Moment hierarchy for the spin-1/2 XY model in a field on a 4/13-depleted square lattice, J = (1, 1, 1), h = 1.2

Spins 1/2 with Pauli matrices X, Y, Z sit on an infinite square lattice with 4/13 of its sites removed. Its 2D cell has nine sites (A, B1 to B4, C1 to C4), and C1(−1,0) is C1 shifted by (−1,0) cells. Each cell's twelve bonds form three symmetry classes:
class 1, J₁ = 1: B1–C4, B2–C1, B3–C3, B4–C2 (making dimers)
class 2, J₂ = 1: A–C1(−1,0), A–C2, A–C3(0,−1), A–C4(−1,−1) (making four-arm stars)
class 3, J₃ = 1: B1–B2, B1–B3, B2–B4, B3–B4 (making squares)
H = Σ J (XᵢXⱼ + YᵢYⱼ) − h Σ Zᵢ counts each bond once, with h = 1.2. Bound the ground-state energy per site, e.

Bounds and proved ranges are rounded outwards (lower ends down, upper ends up). Gaps and percentages come from the printed numbers.

Let t₁, t₂, t₃ be the means of ⟨XX + YY⟩ over each class and m(A), m(B), m(C) those of ⟨Z⟩ over each letter's sites. Then e = (4/9)t₁ + (4/9)t₂ + (4/9)t₃ − (2/15)m(A) − (8/15)m(B) − (8/15)m(C). Averaged over spin rotations about z, a bond has ⟨XX⟩ = ⟨YY⟩ = t/2. Squares give a first bound. Products are symmetrized, so that anticommuting strings cancel, and a string outside H is bounded by ±1.
Call A site 0 and C2, C1(−1,0), C3(0,−1), C4(−1,−1) sites 1 to 4, with T₁ = X₀X₁+X₀X₂+X₀X₃+X₀X₄+Y₀Y₁+Y₀Y₂+Y₀Y₃+Y₀Y₄ and T₂ = Z₀. For V = −2.61 − 0.38 T₁ + T₂,
  0 ≤ V² = 6.8121 + 1.9836 T₁ − 5.22 T₂ + 0.1444 T₁² − 0.76 T₁T₂ + T₂².
On average T₁ = 4t₂, T₂ = m(A), T₁² ≤ 40, T₁T₂ = 0 and T₂² = 1, so 7.9344 t₂ − 5.22 m(A) ≥ −13.5881.
Call B1 site 0 and C4, B2, B3 sites 1 to 3, with T₁ = X₀X₁+Y₀Y₁, T₂ = X₀X₂+X₀X₃+Y₀Y₂+Y₀Y₃ and T₃ = Z₀. For V = −2.24 − 0.39 T₁ − 0.42 T₂ + T₃,
  0 ≤ V² = 5.0176 + 1.7472 T₁ + 1.8816 T₂ − 4.48 T₃ + 0.1521 T₁² + 0.3276 T₁T₂ − 0.78 T₁T₃ + 0.1764 T₂² − 0.84 T₂T₃ + T₃².
On average T₁ = t₁, T₂ = 2t₃, T₃ = m(B), T₁² ≤ 4, T₁T₂ ≤ 4, T₁T₃ = 0, T₂² ≤ 12, T₂T₃ = 0 and T₃² = 1, so 1.7472 t₁ + 3.7632 t₃ − 4.48 m(B) ≥ −10.0532.
Call C1 site 0 and B2, A(1,0) sites 1 to 2, with T₁ = X₀X₁+Y₀Y₁, T₂ = X₀X₂+Y₀Y₂ and T₃ = Z₀. For V = −1.84 − 0.44 T₁ − 0.45 T₂ + T₃,
  0 ≤ V² = 3.3856 + 1.6192 T₁ + 1.656 T₂ − 3.68 T₃ + 0.1936 T₁² + 0.396 T₁T₂ − 0.88 T₁T₃ + 0.2025 T₂² − 0.9 T₂T₃ + T₃².
On average T₁ = t₁, T₂ = t₂, T₃ = m(C), T₁² ≤ 4, T₁T₂ ≤ 2, T₁T₃ = 0, T₂² ≤ 4, T₂T₃ = 0 and T₃² = 1, so 1.6192 t₁ + 1.656 t₂ − 3.68 m(C) ≥ −6.762.
Multiplying by 0.02554, 0.1181 and 10/69 and adding gives e ≥ −2.51433 + R, with the remainder R = 0.00344 t₁ + 0.0018 t₂ + 0.00002 t₃ − 0.00002 m(A) − 0.00425 m(B) (rounded away from zero). Since t₁ ≥ −2, t₂ ≥ −2, t₃ ≥ −2, m(A) ≤ 1 and m(B) ≤ 1, R ≥ −0.01479. So e ≥ −2.5292.

Any state bounds e from above. These repeat a unit along the given cell vectors, perhaps with commuting or disjoint gates on top, so that interval arithmetic can evaluate them on the infinite lattice.
optimized unit | repeated by | e ≤
18 unentangled spins | (1,1) (1,−1) | −1.6147
18 spins with 24 commuting gates exp(−iθSᶻSᶻ), one a bond, in local axes | (1,1) (1,−1) | −1.7258
one 11-site and one 7-site cluster | (1,1) (1,−1) | −1.7218
one 11-site and one 7-site cluster joined by three 4-site gates | (1,1) (1,−1) | −1.7587

The matrix ⟨P†Q⟩ over any list of operators is positive semidefinite in every state. A ground state averaged over symmetries keeps its energy, so entries can be equated under translations and 4 point operations, and many vanish or coincide by spin symmetries and time reversal. Optimizing over the remaining entries, or moments, is a semidefinite program, whose dual certificate is verified in interval arithmetic. Lists are centred on A, B1 and C1, with 1 included, and reach is the sum of an operator's sites' distances from the centre, in bonds. For example, with A, C2, C1(−1,0), C3(0,−1) as sites 0 to 3, the matrix's real part includes
P \ Q | X₀ | X₁ | X₂ | iZ₀Y₂ | iZ₀Y₃
X₀ | 1 | (1/2)t₂ | (1/2)t₂ | (1/2)t₂ | (1/2)t₂
X₁ | (1/2)t₂ | 1 | ⟨X₁X₂⟩ | 0 | 0
X₂ | (1/2)t₂ | ⟨X₁X₂⟩ | 1 | −⟨Z₀Z₂⟩ | 0
iZ₀Y₂ | (1/2)t₂ | 0 | −⟨Z₀Z₂⟩ | 1 | ⟨Y₂Y₃⟩
iZ₀Y₃ | (1/2)t₂ | 0 | 0 | ⟨Y₂Y₃⟩ | 1

rung | operators added (how many at each centre) | moments | e ≥ | relative gap to −1.7587 | seconds
1 | X, Y, Z to reach 1 (15+12+9); H's own bond strings to reach 1 (8+6+4) | 32 | −2.0787 | 18% | <0.1
2 | X, Y, Z to reach 3 (51+42+42); H's own bond strings to reach 3 (16+16+14) | 257 | −2.0787 | 18% | <0.1
3 | other Pauli strings on bonds to reach 1 (28+21+14) | 400 | −1.8623 | 5.9% | 0.1
4 | products of spins two steps apart to reach 2 (90+63+54) | 911 | −1.8267 | 3.9% | 0.4
5 | three-spin products to reach 2 (162+81+27) | 1295 | −1.8215 | 3.6% | 1
6 | X, Y, Z to reach 4 (87+72+69); other Pauli strings on bonds to reach 3 (56+56+49); three-spin products to reach 4 (270+243+162) | 4022 | −1.8033 | 2.5% | 17
Three-spin products live on connected triples.

Starting from rung 5's −1.8215, each group of operators is either dropped or extended by one shell, and the extensions' gains were used to choose rung 6:
operators | e ≥ if dropped | next reach (how many) | moments | e ≥ if extended
X, Y, Z | −1.8396 | 4 (87+72+69) | 2423 | −1.8104
H's own bond strings | −1.8227 | 5 (32+28+28) | 1833 | −1.8203
other Pauli strings on bonds | −1.8238 | 3 (56+56+49) | 1730 | −1.8186
products of spins two steps apart | −1.8389 | not run | – | –
three-spin products | −1.8267 | 3 (270+216+162) | 2439 | −1.8156
Dropping X, Y, Z costs most, 0.0181 or 29% of that rung's gap. Of the extensions that were run, that of X, Y, Z gains most, 0.0111 or 18% of that rung's gap. Adding other Pauli strings on bonds gained 0.2164 at first, but only 0.0023 of that is lost by dropping them now.

Rung 6 raises the −2.5292 worked out above to −1.8033, with a separate certificate that isn't printed. So −1.8033 ≤ e ≤ −1.7587, which is 0.1440 to 0.1886 below the unentangled state's −1.6147. Diagonalizing 9 sites with periods (1,0) (0,1) gives an uncertified −1.6319, which the upper bound rules out for the infinite lattice. Minimizing and maximizing a mean under rung 5 and e ≤ −1.7587 bounds it too.
symmetry-averaged mean | rung 6, uncertified | best trial state | proved range
t₁ | −0.970 | −0.928 | −1.370 to −0.578
t₂ | −1.012 | −0.958 | −1.177 to −0.657
t₃ | −1.086 | −1.055 | not run
m(A) | 0.169 | 0.183 | not run
m(B) | 0.288 | 0.301 | not run
m(C) | 0.495 | 0.500 | 0.150 to 0.750
XX on A–B4 (2 steps) | 0.404 | not run | 0.206 to 0.547
XX on A–B2 (3 steps) | −0.382 | not run | −0.607 to −0.067
XX on A–B3 (3 steps) | −0.382 | not run | −0.607 to −0.067
XX on A–C1 (4 steps) | 0.361 | not run | not run
XX on A–B1 (4 steps) | 0.379 | not run | not run

At other values of h, rung 5 and a state with commuting gates, its repeating unit and angles chosen afresh for each row, give these bounds, beside some of the rung's uncertified means:
h | e ≥ | e ≤ | relative gap | m(A) | m(B) | m(C) | XX on A–B4
0.45 | −1.6335 | −1.5337 | 6.5% | 0.05 | 0.09 | 0.20 | 0.44
0.7 | −1.6768 | −1.5779 | 6.3% | 0.08 | 0.15 | 0.31 | 0.44
0.95 | −1.7399 | −1.6418 | 6.0% | 0.12 | 0.21 | 0.42 | 0.43
1.45 | −1.9208 | −1.8303 | 4.9% | 0.21 | 0.36 | 0.57 | 0.41
1.7 | −2.0389 | −1.9561 | 4.2% | 0.27 | 0.45 | 0.63 | 0.40
2.2 | −2.3314 | −2.2764 | 2.4% | 0.50 | 0.62 | 0.76 | 0.35